Free energy of the three-state Potts model with couplings of both signs on the trilayer square lattice with two types of bond

The infinite trilayer square lattice has sites A, B and C in each cell (x,y). With a bare letter meaning cell 0, the bonds of type 1 are the translates of A–B, B–B(1,0), B–B(0,1) and B–C; those of type 2 are the translates of A–A(1,0), A–A(0,1), C–C(1,0) and C–C(0,1). Each site has one of the colours a, b, c, and δᵢⱼ is 1 for equal colours and 0 otherwise. The Boltzmann weight has a factor 2^δᵢⱼ for each bond of type 1 and (3/4)^δᵢⱼ for each bond of type 2. Z sums these weights on a box of N sites with free boundaries. Bound p = lim (ln Z)/N, which is −βf per site.

Bounds are rounded outwards (lower ones down, upper ones up). Gaps and percentages come from the printed numbers.

Give the states a, b, c independent probabilities (3/7, 2/7, 2/7) on A and C; (9/11, 1/11, 1/11) on B. By Gibbs–Bogoliubov, p is at least any state's entropy plus its mean log weight, here 0.9194 + 0.7257 ln 2 + (68/147) ln(3/4), so p ≥ 1.2893.

Order the sites by y, then x, then letter, and write the weight as a product of one factor W per site, which depends on that site and on a few earlier ones, its shield. Summing over the last site turns its W into a number R(shield), and so on backwards, so each site multiplies Z by between min R and max R. Moving a positive factor from some sites in one W to their translates in another leaves p unchanged, and can make R more even. Each site is numbered 0, and its shield 1, 2, … is the first k of its list, but always includes those before the semicolon, with which it interacts.
A: A(−1,0), A(0,−1); B(−1,0), B(0,−1), B(1,−1), A(1,−1), C(−1,0), C(0,−1)
B: A, B(−1,0), B(0,−1); B(1,−1), C(−1,0), C(0,−1), B(2,−1), C(1,−1)
C: B, C(−1,0), C(0,−1); C(1,−1), B(1,−1), B(−1,0), B(2,−1), C(2,−1)
Shield states are listed up to permuting the colours.

With nothing moved, only the sites that interact with site 0 matter.
A: W = (3/4)^(δ₀₁ + δ₀₂), so R(aa) = 9/16 + 2 = 41/16, R(ab) = 2×3/4 + 1 = 5/2.
B: W = 2^(δ₀₁ + δ₀₂ + δ₀₃), so R(aaa) = 8 + 2 = 10, R(aab) = R(aba) = R(abb) = 4 + 2 + 1 = 7, R(abc) = 3×2 = 6.
C: W = 2^δ₀₁ · (3/4)^(δ₀₂ + δ₀₃), so R(aaa) = 9/8 + 2 = 25/8, R(aab) = R(aba) = 3/2 + 3/4 + 1 = 13/4, R(abb) = 2 + 9/16 + 1 = 57/16, R(abc) = 2 + 2×3/4 = 7/2.
Hence 5/2 × 6 × 25/8 ≤ e^(3p) ≤ 41/16 × 10 × 57/16, and 1.282 ≤ p ≤ 1.505.

At k = 3, move factors from 1,2 of B to 0,3 of A.
A: W = (3/4)^(δ₀₁ + δ₀₂) · (6/5)^δ₀₃, so R(aaa) = 27/40 + 2 = 107/40, R(aab) = 9/16 + 6/5 + 1 = 221/80, R(aba) = R(abb) = 9/10 + 3/4 + 1 = 53/20, R(abc) = 2×3/4 + 6/5 = 27/10.
B: W = 2^(δ₀₁ + δ₀₂ + δ₀₃) · (5/6)^δ₁₂, so R(aaa) = 20/3 + 2×5/6 = 25/3, R(aab) = 10/3 + 5/3 + 5/6 = 35/6, R(aba) = R(abb) = 4 + 2 + 1 = 7, R(abc) = 3×2 = 6.
C: W = 2^δ₀₁ · (3/4)^(δ₀₂ + δ₀₃), so R(aaa) = 9/8 + 2 = 25/8, R(aab) = R(aba) = 3/2 + 3/4 + 1 = 13/4, R(abb) = 2 + 9/16 + 1 = 57/16, R(abc) = 2 + 2×3/4 = 7/2.
Hence 53/20 × 35/6 × 25/8 ≤ e^(3p) ≤ 221/80 × 25/3 × 57/16, and 1.292 ≤ p ≤ 1.469.

At k = 4, move factors from 1,2 of B to 0,3 of A; 1,3 of B to 0,4 of A; 2,3 of B to 0,4 of B; 3,4 of B to 2,0 of B and 1,4 of A to 1,4 of B.
A: W = (3/4)^(δ₀₁ + δ₀₂) · (6/5)^(δ₀₃ + δ₀₄) · (22/21)^δ₁₄, so R(aaaa) = 2.944, R(aaab) = 2.875, R(aaba) = 0.707 + 1.257 + 1.048 = 3.012, R(aabb) = 3.003, R(aabc) = 2.963, R(abaa) = 2.965, R(abab) = 2×0.900 + 1 = 2.800, R(abac) = R(abbc) = R(abcb) = 2.850, R(abba) = 2.933, R(abbb) = 2.830, R(abca) = 2.986, R(abcc) = 2.940.
B: W = 2^(δ₀₁ + δ₀₂ + δ₀₃) · (5/6)^(δ₁₂ + δ₁₃) · (13/11)^(δ₀₄ − δ₂₃) · (27/26)^(δ₀₂ − δ₃₄) · (21/22)^δ₁₄, so R(aaaa) = 6.383, R(aaab) = 6.164, R(aaba) = 6.291, R(aabb) = 6.033, R(aabc) = 6.113, R(abaa) = 3.621 + 1.591 + 0.766 = 5.978, R(abab) = 6.212, R(abac) = 6.049, R(abba) = 6.072, R(abbb) = 6.444, R(abbc) = 6.207, R(abca) = 6.148, R(abcb) = 2×2.000 + 2.455 = 6.455, R(abcc) = 6.202.
C: W = 2^δ₀₁ · (3/4)^(δ₀₂ + δ₀₃), so R(aaaa) = R(aaab) = 9/8 + 2 = 25/8, R(abba) = R(abbb) = R(abbc) = 2 + 9/16 + 1 = 57/16, R(abca) = R(abcb) = R(abcc) = 2 + 2×3/4 = 7/2, and otherwise R = 13/4.
Hence, rounding outwards, 2.800 × 5.977 × 25/8 ≤ e^(3p) ≤ 3.012 × 6.455 × 57/16, and 1.318 ≤ p ≤ 1.413.

Next, arbitrary moved factors are optimized for each side separately, the lower one by a local search. The upper bound is then the Markov entropy decomposition, which replaces the entropy per site by that of a site given its shield. Gaps are relative to Δ = p − 1.2788, the gain over uniformly random states, which is 0.0867 at the midpoint of the best bounds.
k | shield states | p ≥ | p ≤ | gap/Δ | time
2 | 12 | 1.300 | 1.505 | 236% | 0.1 s
3 | 15 | 1.308 | 1.428 | 138% | 0.1 s
4 | 42 | 1.338 | 1.399 | 70% | 0.2 s
5 | 123 | 1.342 | 1.391 | 57% | 0.3 s
6 | 366 | 1.352 | 1.381 | 33% | 0.7 s
7 | 1,095 | 1.356 | 1.374 | 21% | 2 s
8 | 3,282 | 1.359 | 1.372 | 15% | 19 s

Adding B(0,−1) for A, B(1,−1) for B and C(1,−1) for C at k = 4 divides the gap by 2.0, while adding B(1,−1) for A, C(−1,0) for B and B(1,−1) for C at k = 5 removes 20% of it. The Bethe approximation, 1.3662, is not excluded by the bounds. At k = 6, the upper bound is 1.505 with nothing moved, no better with one-site factors, 1.385 with pairs and 1.381 with triples, as with all factors.

The local distribution that attains the k = 8 upper bound has, uncertified, ⟨δᵢⱼ⟩ = 0.522 on type 1 and ⟨δᵢⱼ⟩ = 0.274 on type 2, against 0.544 and 0.347 in the product state. With the weight (3/4)^(δᵢⱼ) changed to w^(δᵢⱼ), the bounds on p are these.
w | product state ≥ | k = 6 ≥ | k = 6 ≤
2/5 | 1.045 | 1.145 | 1.215
3/5 | 1.187 | 1.270 | 1.309
2/3 | 1.235 | 1.307 | 1.341
3/4 | 1.289 | 1.352 | 1.381
4/5 | 1.318 | 1.378 | 1.405
5/6 | 1.338 | 1.396 | 1.421
10/11 | 1.378 | 1.434 | 1.456